Saturation field of competing exchange on the bilayer triangular lattice, J = (0.8, −1)

Spins 1/2 sit on the infinite bilayer triangular lattice. Its 2D cell has two sites (A1, A2), and A1(1,0) is A1 shifted by (1,0) cells. Each cell's seven bonds form two symmetry classes:
class 1, J₁ = 0.8: A1–A1(1,0), A1–A1(0,1), A1–A1(1,−1), A2–A2(1,0), A2–A2(0,1), A2–A2(1,−1) (in a layer, making separate nets)
class 2, J₂ = −1: A1–A2 (rungs, making dimers)
H = Σ J Sᵢ·Sⱼ − h Σ Sᶻᵢ counts each bond once, with ħ = 1. Bound h*, the least h at which the fully polarized state is a ground state.

Bounds are rounded outwards (lower ones down, upper ones up), and a tiny safety margin can shift even round values. Gaps come from the printed bounds.

Let p₁, p₂ average the singlet projector Π = 1/4 − S·S by class, and n average ν = 1/2 − Sᶻ. A cell's energy exceeds the polarized state's by −4.8 p₁ + p₂ + 2hn. Since 0 ≤ Πᵢⱼ ≤ νᵢ + νⱼ, and the antiferromagnetic couplings sum to 4.8 at A1, h* ≤ 4.8.

Give a magnon, or one flipped spin, the amplitudes u = 1, 1 on A1, A2, changing sign with each step along the second axis. A bond's Π is then (Δu)²/2, and by class Σ(Δu)² is 4 × 2² = 16 and 0. So h* ≥ (0.8 × 16)/(2 × 2) = 16/5 = 3.2.

This optimized state lies below the polarized one for h under its entry, by interval arithmetic.
state | h* ≥
one magnon, with Bloch phases (120°, −120°) per cell | 3.599
A search for compact bound states of two, three or four magnons found none that beats one magnon.

Spread the coefficients of −4.8 p₁ + p₂ + 2hn over a cluster to make an operator W, perhaps with added terms whose weights cancel over equivalent places. If W ≥ 0, then summing its symmetry copies shows that no state lies below the polarized one, so h* ≤ h. Here is one of 6 clusters tried with tuned weights, the best trade-off of bound and simplicity in its size range:
I, a class-1 triangle with one of its twelve neighbours: A1, A1(1,0), A1(0,1), A2(1,0)
The table has the best h at which a search by Newton's method certified each, to 0.001, with the number of free weights in brackets.
cluster | sites | equal weights | tuned weights | added pair terms | added three-site terms | gap relative to 3.599 | seconds
I | 4 | 4.801 | 3.601 (3) | 3.601 (5) | 3.601 (6) | 0.056% | 0.2

At h = 3.61, number the sites of I from 1 to 4 and share out these weights evenly:
Π, class 1, total −4.8: −3.2 over 1–2, 2–3; −1.6 over 1–3
Π, class 2, total 1: 1 over 2–4
ν, total 7.22: 4.82 over 1, 3; 2.4 over 2; 0 over 4
With 1 to 4 flipped spins, W's lowest levels are 0.0020, 0.13, 2.4, 7.2. Interval Cholesky factorization proves W ≥ 0.0019 outside the polarized state, where it vanishes, so h* ≤ 3.61. The table's 3.601 comes from a separate certificate at that h, with the weights tuned to seven decimals.

The best upper bound is the table's entry for I with tuned weights, whose certificate isn't printed. So 3.599 ≤ h* ≤ 3.601. The two sides are only 0.002 apart.